The scattering length of the potential 1/(1 + r²)^(5/2) in the s wave, bounded by its Born series

In the continuum in three dimensions, H = −∇² + g v(r) (ħ = 1, mass ½), with v(r) = 1/(1 + r²)^(5/2). At zero energy and ℓ = 0 the radial function R approaches 1 − a/r. How tightly do N Born terms confine a at g = −2.5 and g = 100, and what changes with v divided by 1 + r²?

Bounds are rounded outwards (lower ones down, upper ones up), as is the limit on the eigenvalues x, but coefficients in formulas go to the nearest. Percentages, except shares of μ, come from the printed numbers.

In the Born series a = m₀g − m₁g² + m₂g³ − …, each order inserts v and the zero-energy Green function 1/max(r, s) once more. Piecewise Taylor polynomials enclose these nested integrals in 1.4 s:

m₀ = ∫ r² v dr = 1/3 ≈ 0.3333333
m₁ ≈ 0.06544985, m₂ ≈ 0.01481481, m₃ ≈ 0.003408846, m₄ ≈ 0.0007864174, m₅ ≈ 0.0001815082, m₆ ≈ 0.00004189624

These are moments of a positive measure μ on the eigenvalues x of the Birman–Schwinger kernel K = √v (−∇²)⁻¹ √v, and a = ∫ g dμ/(1 + gx). Here Tr K = 1/3 ≈ 0.33333 and Tr K² ≈ 0.055556, which exceeds each x², so 0 < x < 1/4.2. For g > −4.2, Jensen's inequality for dμ shows that 0.333333g/(1 + 0.196350g) is below a for repulsion and above it for attraction. For x dμ it gives a ≤ 0.333333g − 0.0654498g²/(1 + 0.226354g). For (1 − 4.2x)dμ, whose mean is (m₁ − 4.2m₂)/(m₀ − 4.2m₁) ≈ 0.0552260, it gives a ≥ 0.0760939g/(1 + 0.0552260g) + 0.257239g/(1 + 5g/21). With m₀m₂ − m₁² ≈ 0.00065459, m₀m₃ − m₁m₂ ≈ 0.00016665 and m₁m₃ − m₂² ≈ 3.6297×10⁻⁶, the two-point Gauss rule sharpens the first formula to (0.333333g + 0.0194149g²)/(1 + 0.254594g + 0.00554504g²). Decimals are shown rounded, while these formulas, the Born sums and the bounds use unrounded ones. The tables use such rules for N moments, fixing nodes at the ends of the range as needed (Radau, Lobatto), and gaps are relative to a as found by direct integration.

At g = −2.5 the sector has no bound state, since 2.5 < 4.2:
N | Born sum | lower | upper | gap
1 | −0.8333 | −2.06 | −0.83 | 69%
2 | −1.242 | −1.844 | −1.63 | 12%
3 | −1.474 | −1.810 | −1.775 | 2.0%
4 | −1.607 | −1.7957 | −1.78815 | 0.42%
5 | −1.684 | −1.78916 | −1.788594 | 0.032%
6 | −1.728 | −1.788627 | −1.78860836 | 0.0010%
Direct integration (uncertified) gives −1.78860860, so the four-term sum misses by 10% and the Gauss rule by 0.026%.

At g = 100 the series diverges, its radius being below m₀/m₁ ≈ 5.093:
N | Born sum | lower | upper | gap
1 | 33.33 | 1.34 | 33.4 | 984%
2 | −621.2 | 1.61 | 6.96 | 164%
3 | 14190 | 2.20 | 5.65 | 106%
4 | −326700 | 2.77 | 5.07 | 71%
5 | 7537000 | 2.82 | 3.54 | 22%
6 | −1.740×10⁸ | 3.190 | 3.52 | 10%
7 | 4.016×10⁹ | 3.196 | 3.283 | 2.7%
Direct integration (uncertified) gives 3.259, so the upper bound has 79% of the slack at N = 4.

With v divided by 1 + r²:
m₀ = ∫ r² v dr = 2/15 ≈ 0.1333333
m₁ ≈ 0.01718058, m₂ ≈ 0.002421677, m₃ ≈ 0.0003449859
Now Tr K = 1/5 = 0.2 and Tr K² ≈ 0.021111, so 0 < x < 1/6.8. For g > −6.8, 0.0233728g/(1 + 0.0432090g) + 0.109961g/(1 + 5g/34) ≤ a ≤ 0.133333g − 0.0171806g²/(1 + 0.140954g). At g = −2.5 that is −0.50024 ≤ a ≤ −0.49913, around the integrated −0.4995007, a gap of 0.22% instead of 2.0%. The Gauss rule (0.133333g + 0.00394804g²)/(1 + 0.158465g + 0.00225629g²) gives a ≤ −0.4994951. Numerically, the largest x is 1/7.006 instead of 1/4.332, and its share of μ 89% instead of 83%.